Entropy of a five-state model with exclusions on the square lattice

Each site of the infinite square lattice is in one of the states a, b, c, d, e. Nearest neighbours may not form the pairs ae, bd, be, cc, dd or ee, in either order. All allowed configurations have weight 1. Bound κ = lim Z^(1/N), where Z sums these weights on a rectangle of N sites with free boundaries. The entropy per site is ln κ.

Bounds are rounded outwards (lower ones down, upper ones up), and the gaps between them come from the printed numbers.

Let λₙ and μₙ be the growth factors of Z per row on an open strip and on a cylinder, with rows of n sites. Building Z column by column instead uses a matrix S that is symmetric, because the weights are mirror symmetric. Rayleigh's principle for S, with half of a strip as trial vector, gives κ^(n−m) ≥ λₙ/λₘ for odd m < n, and tr Sⁿ gives κⁿ ≤ μₙ for even n (Calkin–Wilf).

Each growth factor is the top eigenvalue of a transfer matrix T. Rows equivalent under spatial symmetry form one class. Entry (i, j) sums the weights of all rows of class j that can follow one of class i. Rows that are forbidden, or that nothing can follow, are left out.

Strip of 1, on a, b, c, d, e: T = [1 1 1 1 0; 1 1 1 0 0; 1 1 0 1 1; 1 0 1 0 1; 0 0 1 1 0] maps (39, 31, 34, 27, 18) to (131, 104, 115, 91, 61), so 104/31 ≤ λ₁ ≤ 61/18. Numerically, λ₁ ≈ 3.3678.
Strip of 2, on aa, ab, ac, ad, bb, bc, cd, ce, de: T = [1 2 2 2 1 2 2 0 0; 1 2 2 1 1 2 1 0 0; 1 2 1 2 1 1 1 1 1; 1 1 2 1 0 1 1 1 1; 1 2 2 0 1 2 0 0 0; 1 2 1 1 1 1 1 1 0; 1 1 1 1 0 1 1 1 1; 0 0 1 1 0 1 1 1 1; 0 0 1 1 0 0 1 1 1] maps (29, 25, 24, 20, 21, 21, 17, 11, 9) to (264, 227, 222, 180, 190, 193, 156, 102, 81), so 180/20 ≤ λ₂ ≤ 102/11. Numerically, λ₂ ≈ 9.1318. Closing it changes nothing, so μ₂ = λ₂.
Cylinder of 3, on aaa, aab, aac, aad, abb, abc, acd, bbb, bbc, cde: T = [1 3 3 3 3 6 6 1 3 0; 1 3 3 2 3 6 4 1 3 0; 1 3 2 3 3 4 4 1 2 2; 1 2 3 2 1 4 4 0 1 2; 1 3 3 1 3 6 2 1 3 0; 1 3 2 2 3 4 3 1 2 1; 1 2 2 2 1 3 3 0 1 2; 1 3 3 0 3 6 0 1 3 0; 1 3 2 1 3 4 2 1 2 0; 0 0 1 1 0 1 2 0 0 2] maps (29, 27, 24, 19, 24, 22, 16, 22, 20, 5) to (621, 570, 511, 399, 519, 471, 337, 468, 431, 107), so 399/19 ≤ μ₃ ≤ 519/24. Numerically, μ₃ ≈ 21.314.

Each eigenvalue lies between a Rayleigh quotient and the largest ratio (Tv)ᵢ/vᵢ of a positive vector (Collatz–Wielandt), and what follows uses those enclosures unrounded, or the exact values. The table takes the best m, and gives the least gap so far in ln κ over the entropy, Δ ≈ 1.03 per site. The times at n = 3 and 5 include finding μₙ.
n | m | κ ≥ | κ ≤ | gap/Δ | time
2 | 1 | 2.7115 | 3.0219 | 11% | <0.01 s
3 | 1 | 2.7505 | – | 9.1% | 0.01 s
4 | 3 | 2.8033 | 2.8216 | 0.63% | 0.02 s
5 | 3 | 2.8050 | – | 0.57% | 0.08 s
6 | 5 | 2.8077 | 2.8099 | 0.076% | 0.6 s
7 | 5 | 2.8078 | – | 0.073% | 0.6 s
8 | 7 | 2.80806 | 2.80840 | 0.012% | 20 s

Parity matters here: μ₃^(1/3) = 2.773 is below κ. The trial vector may also weight the states a, b, c, d, e along each side of the strip: (8, 7, 7, 5, 3) lifts √(λ₃/λ₁) from 2.7505 to 2.8067, and (5, 5, 4, 4, 2) lifts √(λ₅/λ₃) from 2.80508 to 2.80802.

Altogether 1.03249 ≤ ln κ ≤ 1.03262. With activities exp(∓0.05) for state a, μ₈ gives κ ≤ 2.74918 and κ ≤ 2.87051. By convexity, with κ ≥ 2.80806, its share ρ of the sites obeys 0.423 ≤ ρ ≤ 0.440.